A ground-state mean from energy bounds: the transverse-field Ising model on an infinite decorated chain of three sites per cell

Each site has a spin ½ with Pauli matrices X, Y, Z, and a string is a product of these. H is the sum of h over all shifts of the site numbers by multiples of 3. Its ground-state energy is e₀ for each copy of h. Enclose ⟨O⟩ in any ground state that those shifts leave unchanged, for
  (a) h = −2Z₁Z₂ − 2Z₁Z₃ − 2Z₁Z₄ − 2Z₂Z₄ − 2Z₃Z₅ − 2Z₃Z₆ − X₁ − X₂ − X₃
    O = X₃
  (b) h = −3Z₁Z₂ − 3Z₁Z₃ − 4Z₁Z₄ − 2Z₂Z₄ − 2Z₃Z₅ − 4Z₃Z₆ − 4X₁ − 4X₂ − 2X₃
    O = Z₁Z₂ + Z₁Z₃ + Z₁Z₄ + Z₂Z₄ + Z₃Z₅ + Z₃Z₆
  (c) h = 3Z₁Z₂ − 2Z₁Z₃ − 2Z₁Z₄ + 3Z₂Z₄ + Z₃Z₅ − 2Z₃Z₆ − X₁ − X₂ − 4X₃
    O = X₃

Bounds are rounded outwards (lower ones down, upper ones up). Percentages come from the rounded numbers as printed.

(a) For an upper bound, take the state (unnormalized, with Z = 1 on ↑), repeated every three sites:
  |↓↓↑⟩ + 7|↓↓↓⟩ on sites 1, 3 and 5, with ⟨X₁⟩ = ⟨X₃⟩ = 0, ⟨Z₁⟩ = ⟨Z₃⟩ = −1, ⟨X₅⟩ = 7/25, ⟨Z₅⟩ = −24/25, ⟨Z₁Z₃⟩ = 1, ⟨Z₃Z₅⟩ = 24/25
A term's mean is the product of its parts' means in the blocks. This gives ⟨h⟩ = −2·(−1)·(−24/25) − 2 − 2·(−1)·(−1) − 2·(−24/25)·(−1) − 2·(24/25) − 2·(−1)·(−1) − 7/25 = −12.04.

From here on, consider only states that H's shifts leave unchanged, so that a string and its shifts have the same mean. If K = h + λO has ⟨K⟩ ≥ L in every such state, then in a ground state λ⟨O⟩ is at least L minus the trial energy.

For λ = 3/2, K = −2Z₁Z₂ − 2Z₁Z₃ − 2Z₁Z₄ − 2Z₂Z₄ − 2Z₃Z₅ − 2Z₃Z₆ − X₁ − X₂ + (1/2)X₃. On any set of mutually anticommuting strings P, Σ⟨P⟩² ≤ 1, because the operator Σ⟨P⟩P has the mean Σ⟨P⟩² and squares to that same number. These inequalities can be added with weights. The weighted sets
  1 × {Z₁Z₂, X₂}
  1 × {Z₁Z₃, X₁}
  1 × {Z₁Z₄, X₁}
  1 × {Z₂Z₄, X₂}
  1 × {Z₃Z₅, X₅}
  1 × {Z₃Z₆, X₃}
add up to ⟨Z₁Z₂⟩² + ⟨Z₁Z₃⟩² + ⟨Z₁Z₄⟩² + ⟨Z₂Z₄⟩² + ⟨Z₃Z₅⟩² + ⟨Z₃Z₆⟩² + 2⟨X₁⟩² + 3⟨X₂⟩² + ⟨X₃⟩² ≤ 6. By Cauchy–Schwarz, with each squared coupling divided by its coefficient in that sum,
  ⟨K⟩² ≤ 6·(4 + 4 + 4 + 4 + 4 + 4 + 1/2 + 1/3 + (1/4)/1) = 301/2,
so ⟨O⟩ ≥ (−√(301/2) + 12.04)/(3/2) ≥ −0.152.

For λ = −2, K = −2Z₁Z₂ − 2Z₁Z₃ − 2Z₁Z₄ − 2Z₂Z₄ − 2Z₃Z₅ − 2Z₃Z₆ − X₁ − X₂ − 3X₃. The weighted sets
  1 × {Z₁Z₂, X₁}
  1 × {Z₁Z₂, X₂}
  2 × {Z₁Z₃, X₃}
  2 × {Z₁Z₄, X₁}
  2 × {Z₂Z₄, X₂}
  2 × {Z₃Z₅, X₃}
  2 × {Z₃Z₆, X₃}
add up to 2⟨Z₁Z₂⟩² + 2⟨Z₁Z₃⟩² + 2⟨Z₁Z₄⟩² + 2⟨Z₂Z₄⟩² + 2⟨Z₃Z₅⟩² + 2⟨Z₃Z₆⟩² + 3⟨X₁⟩² + 3⟨X₂⟩² + 6⟨X₃⟩² ≤ 12. By Cauchy–Schwarz,
  ⟨K⟩² ≤ 12·(4/2 + 4/2 + 4/2 + 4/2 + 4/2 + 4/2 + 1/3 + 1/3 + 9/6) = 170,
so ⟨O⟩ ≤ (√170 − 12.04)/2 ≤ 0.500.

Hence −0.152 ≤ ⟨O⟩ ≤ 0.500, which is 33% of [−1, 1]. Numerically (uncertified, on a ring of 12 sites) ⟨O⟩ ≈ 0.125.

(b) For an upper bound, take these blocks side by side, repeated every three sites:
  |↑↓⟩ + |↓↑⟩ + 7|↓↓⟩ on sites 1 and 3, with ⟨X₁⟩ = ⟨X₃⟩ = 14/51, ⟨Z₁⟩ = ⟨Z₃⟩ = −49/51, ⟨Z₁Z₃⟩ = 47/51
  |↑⟩ + 4|↓⟩ on site 2, with ⟨X₂⟩ = 8/17, ⟨Z₂⟩ = −15/17
This gives ⟨h⟩ = −3·(−49/51)·(−15/17) − 3·(47/51) − 4·(−49/51)·(−49/51) − 2·(−15/17)·(−49/51) − 2·(−49/51)·(−15/17) − 4·(−49/51)·(−49/51) − 4·(14/51) − 4·(8/17) − 2·(14/51) ≤ −19.6132.

For λ = 3/2, K = −(3/2)Z₁Z₂ − (3/2)Z₁Z₃ − (5/2)Z₁Z₄ − (1/2)Z₂Z₄ − (1/2)Z₃Z₅ − (5/2)Z₃Z₆ − 4X₁ − 4X₂ − 2X₃. The weighted sets
  3 × {Z₁Z₂, X₂}
  2 × {Z₁Z₃, X₁}
  4 × {Z₁Z₄, X₁}
  1 × {Z₂Z₄, X₂}
  1 × {Z₃Z₅, X₅}
  3 × {Z₃Z₆, X₃}
add up to 3⟨Z₁Z₂⟩² + 2⟨Z₁Z₃⟩² + 4⟨Z₁Z₄⟩² + ⟨Z₂Z₄⟩² + ⟨Z₃Z₅⟩² + 3⟨Z₃Z₆⟩² + 6⟨X₁⟩² + 5⟨X₂⟩² + 3⟨X₃⟩² ≤ 14. By Cauchy–Schwarz,
  ⟨K⟩² ≤ 14·((9/4)/3 + (9/4)/2 + (25/4)/4 + (1/4)/1 + (1/4)/1 + (25/4)/3 + 16/6 + 16/5 + 4/3) = 22211/120,
so ⟨O⟩ ≥ (−√(22211/120) + 19.6132)/(3/2) ≥ 4.005.

For λ = −4, K = −7Z₁Z₂ − 7Z₁Z₃ − 8Z₁Z₄ − 6Z₂Z₄ − 6Z₃Z₅ − 8Z₃Z₆ − 4X₁ − 4X₂ − 2X₃. The weighted sets
  1 × {Z₁Z₂, X₁}
  3 × {Z₁Z₂, X₂}
  4 × {Z₁Z₃, X₁}
  4 × {Z₁Z₄, X₁}
  3 × {Z₂Z₄, X₂}
  3 × {Z₃Z₅, X₅}
  4 × {Z₃Z₆, X₃}
add up to 4⟨Z₁Z₂⟩² + 4⟨Z₁Z₃⟩² + 4⟨Z₁Z₄⟩² + 3⟨Z₂Z₄⟩² + 3⟨Z₃Z₅⟩² + 4⟨Z₃Z₆⟩² + 9⟨X₁⟩² + 9⟨X₂⟩² + 4⟨X₃⟩² ≤ 22. By Cauchy–Schwarz,
  ⟨K⟩² ≤ 22·(49/4 + 49/4 + 64/4 + 36/3 + 36/3 + 64/4 + 16/9 + 16/9 + 4/4) = 16841/9,
so ⟨O⟩ ≤ (√(16841/9) − 19.6132)/4 ≤ 5.912.

Hence 4.005 ≤ ⟨O⟩ ≤ 5.912, which is 16% of [−6, 6]. Numerically ⟨O⟩ ≈ 5.371.

(c) For an upper bound, take the state, repeated every three sites:
  |↑↓↑⟩ + 3|↑↓↓⟩ on sites 2, 4 and 6, with ⟨X₂⟩ = ⟨X₄⟩ = 0, ⟨Z₂⟩ = 1, ⟨Z₄⟩ = ⟨Z₂Z₄⟩ = −1, ⟨X₆⟩ = 3/5, ⟨Z₆⟩ = −4/5, ⟨Z₄Z₆⟩ = 4/5
This gives ⟨h⟩ = 3·(−1) − 2·(4/5) − 2·(−1)·(−1) + 3·(−1) − 4/5 − 2·(−4/5)·(−4/5) − 4·(3/5) = −14.08.

For λ = 3, K = 3Z₁Z₂ − 2Z₁Z₃ − 2Z₁Z₄ + 3Z₂Z₄ + Z₃Z₅ − 2Z₃Z₆ − X₁ − X₂ − X₃. The weighted sets
  2 × {Z₁Z₂, X₁}
  1 × {Z₁Z₂, X₂}
  1 × {Z₁Z₃, X₁}
  1 × {Z₁Z₃, X₃}
  2 × {Z₁Z₄, X₁}
  3 × {Z₂Z₄, X₂}
  1 × {Z₃Z₅, X₃}
  2 × {Z₃Z₆, X₃}
add up to 3⟨Z₁Z₂⟩² + 2⟨Z₁Z₃⟩² + 2⟨Z₁Z₄⟩² + 3⟨Z₂Z₄⟩² + ⟨Z₃Z₅⟩² + 2⟨Z₃Z₆⟩² + 5⟨X₁⟩² + 4⟨X₂⟩² + 4⟨X₃⟩² ≤ 13. By Cauchy–Schwarz,
  ⟨K⟩² ≤ 13·(9/3 + 4/2 + 4/2 + 9/3 + 1 + 4/2 + 1/5 + 1/4 + 1/4) = 1781/10,
so ⟨O⟩ ≥ (−√(1781/10) + 14.08)/3 ≥ 0.244.

For λ = −4, K = 3Z₁Z₂ − 2Z₁Z₃ − 2Z₁Z₄ + 3Z₂Z₄ + Z₃Z₅ − 2Z₃Z₆ − X₁ − X₂ − 8X₃. The weighted sets
  2 × {Z₁Z₂, X₁}
  1 × {Z₁Z₂, X₂}
  4 × {Z₁Z₃, X₃}
  2 × {Z₁Z₄, X₁}
  3 × {Z₂Z₄, X₂}
  2 × {Z₃Z₅, X₃}
  4 × {Z₃Z₆, X₃}
add up to 3⟨Z₁Z₂⟩² + 4⟨Z₁Z₃⟩² + 2⟨Z₁Z₄⟩² + 3⟨Z₂Z₄⟩² + 2⟨Z₃Z₅⟩² + 4⟨Z₃Z₆⟩² + 4⟨X₁⟩² + 4⟨X₂⟩² + 10⟨X₃⟩² ≤ 18. By Cauchy–Schwarz,
  ⟨K⟩² ≤ 18·(9/3 + 4/4 + 4/2 + 9/3 + 1/2 + 4/4 + 1/4 + 1/4 + 64/10) = 1566/5,
so ⟨O⟩ ≤ (√(1566/5) − 14.08)/4 ≤ 0.905.

Hence 0.244 ≤ ⟨O⟩ ≤ 0.905, which is 33% of [−1, 1]. Numerically ⟨O⟩ ≈ 0.543.